Stability against breakup of a negative biexciton with hole mass 20 and electron mass 1

Five point charges move in continuous three-dimensional space, with H = Σ pᵢ²/2mᵢ + Σᵢ<ⱼ qᵢqⱼ/rᵢⱼ and ħ = 1. Particles 1 to 5 have charges +1, +1, −1, −1, −1 and masses 20, 20, 1, 1, 1. E is the bottom of the spectrum, at zero total momentum. No exclusion principle is imposed, as if identical particles were bosons or all had different internal states. Labels such as 13 name groups of particles. Is there a bound state, and by how much?

All bounds are rounded outwards (lower ones down, upper ones up), with T and the required −V rounded up. Percentages come from the printed numbers and, except the first trial function's, are rounded down.

By the HVZ theorem the continuum starts at the lowest breakup into two fragments. A trial energy proves binding only against lower bounds on those. A fragment with no attraction counts as 0, and a pair with attraction −g/r and ν = 1/mᵢ + 1/mⱼ has −g²/(2ν). Triples are bounded below by a verified local energy (Barta) or by their pairs, and quadruples by a splitting into triples or by H₂'s clamped-nuclei curve. Upper bounds come from Gaussians or from their own breakups. Rounded outwards:
13, 14, 15, 23, 24, 25: g = 1, ν = 1.05, energy [−0.47620, −0.47619]
123, 124, 125: [−0.53769, −0.53602], at least 12% below its pair 13
134, 135, 145, 234, 235, 245: [−0.50382, −0.50125], at least 5.2% below its pair 13
1234, 1235, 1245: [−1.08930, −1.04610]
1345, 2345: [−0.71545, −0.50125]

The breakups, up to symmetry, are:
fragments | their charges | energy
1234 + 5 | 0, −1 | [−1.08930, −1.04610]
134 + 25 | −1, 0 | [−0.98002, −0.97744]
123 + 45 | +1, −2 | [−0.53769, −0.53602]
1345 + 2 | −2, +1 | [−0.71545, −0.50125]
345 + 12 | −3, +2 | 0
The lowest is 1234 + 5.

A first trial function is exp(−Σ aᵢⱼrᵢⱼ²), with a₁₃ = a₁₄ = a₁₅ = a₂₃ = a₂₄ = a₂₅ = 0.070 and the rest zero. Its kinetic energy is (3/2)Σaν ≈ (3/2)(6 × 0.070 × 1.05) ≈ 0.662. Each ⟨1/r⟩ is √(8/(πΩ)), where Ω is the pair's resistance in a network of conductances aᵢⱼ: Ω₁₂ = 9.524, Ω₁₃ = Ω₁₄ = Ω₁₅ = Ω₂₃ = Ω₂₄ = Ω₂₅ = 9.524, Ω₃₄ = Ω₃₅ = Ω₄₅ = 14.29. The potential energy is 0.5171 − 6 × 0.5171 + 3 × 0.4221 ≈ −1.319. The total, about −0.657, is 40% short of −1.08930.

Sums of such Gaussians, symmetrized and with every aᵢⱼ locally optimized as a random search adds terms, under a growing cap on their widths, give in ball arithmetic the upper bounds U. Margins are relative, and rounded down.
Gaussians | U | margin below −1.08930 | below −1.04610 (no proof) | seconds
1 | −0.970 | −11.0% | −7.28% | 0.05
4 | −1.095 | 0.523% | 4.67% | 0.1
12 | −1.127 | 3.46% | 7.73% | 0.8
35 | −1.13442 | 4.14% | 8.44% | 2.6
100 | −1.13554 | 4.24% | 8.54% | 10
300 | −1.13566 | 4.25% | 8.56% | 76

U first passes −1.08930 with four Gaussians. The system is bound, by at least 0.0463. A separate splitting of H into triples gives E ≥ −2.0916, so the binding energy is at most 1.05.

In the last trial state (⟨1/r⟩ is rounded so as to raise the energy, and ⟨r⟩ is uncertified):
pairs | qᵢqⱼ | ⟨1/r⟩ | ⟨r⟩ | ⟨r⟩ of the pair alone
12 | +1 | 0.59183 | 1.89 | –
13, 14, 15, 23, 24, 25 | −1 | 0.68110 | 2.27 | 1.58
34, 35, 45 | +1 | 0.40783 | 3.25 | –
Its potential energy is thus V ≤ −2.2712, and its kinetic energy is found to be T ≤ 0.84591/m₁ + 0.84591/m₂ + 0.35036/m₃ + 0.35036/m₄ + 0.35036/m₅. For other masses the same state, best dilated, gives E ≤ −V²/(4T). That proves binding if it's below each breakup whose fragments don't have opposite charges, since a 1/r tail binds any that do. For a fragment of three or more, lighter particles keep the lower bound, and ones f times as heavy at worst multiply it by f. For example:
change | T | E ≤ | those breakups ≥ | verdict
m₁ × 0.8 | 1.1463 | −1.1249 | −1.0893 (1234 + 5) | bound
m₁ × 1.25 | 1.1273 | −1.1439 | −1.3617 (1234 + 5) | undecided
m₃ × 0.8 | 1.2233 | −1.0541 | −1.0893 (1234 + 5) | undecided
m₃ × 1.25 | 1.0656 | −1.2101 | −1.3617 (1234 + 5) | undecided
m₁ and m₂ × 0.8 | 1.1569 | −1.1146 | −1.0893 (1234 + 5) | bound
m₁ and m₂ × 1.25 | 1.1188 | −1.1526 | −1.3617 (1234 + 5) | undecided
m₃, m₄ and m₅ × 0.8 | 1.3985 | −0.9221 | −1.0893 (1234 + 5) | undecided
m₃, m₄ and m₅ × 1.25 | 0.92546 | −1.3934 | −1.3617 (1234 + 5) | bound
At the original masses it's enough that −V ≥ 2.2246 > √(4 × 1.1357 × 1.08930). The repulsions add up to at most 1.816 and can only raise thresholds, so they could all be 2.5% stronger.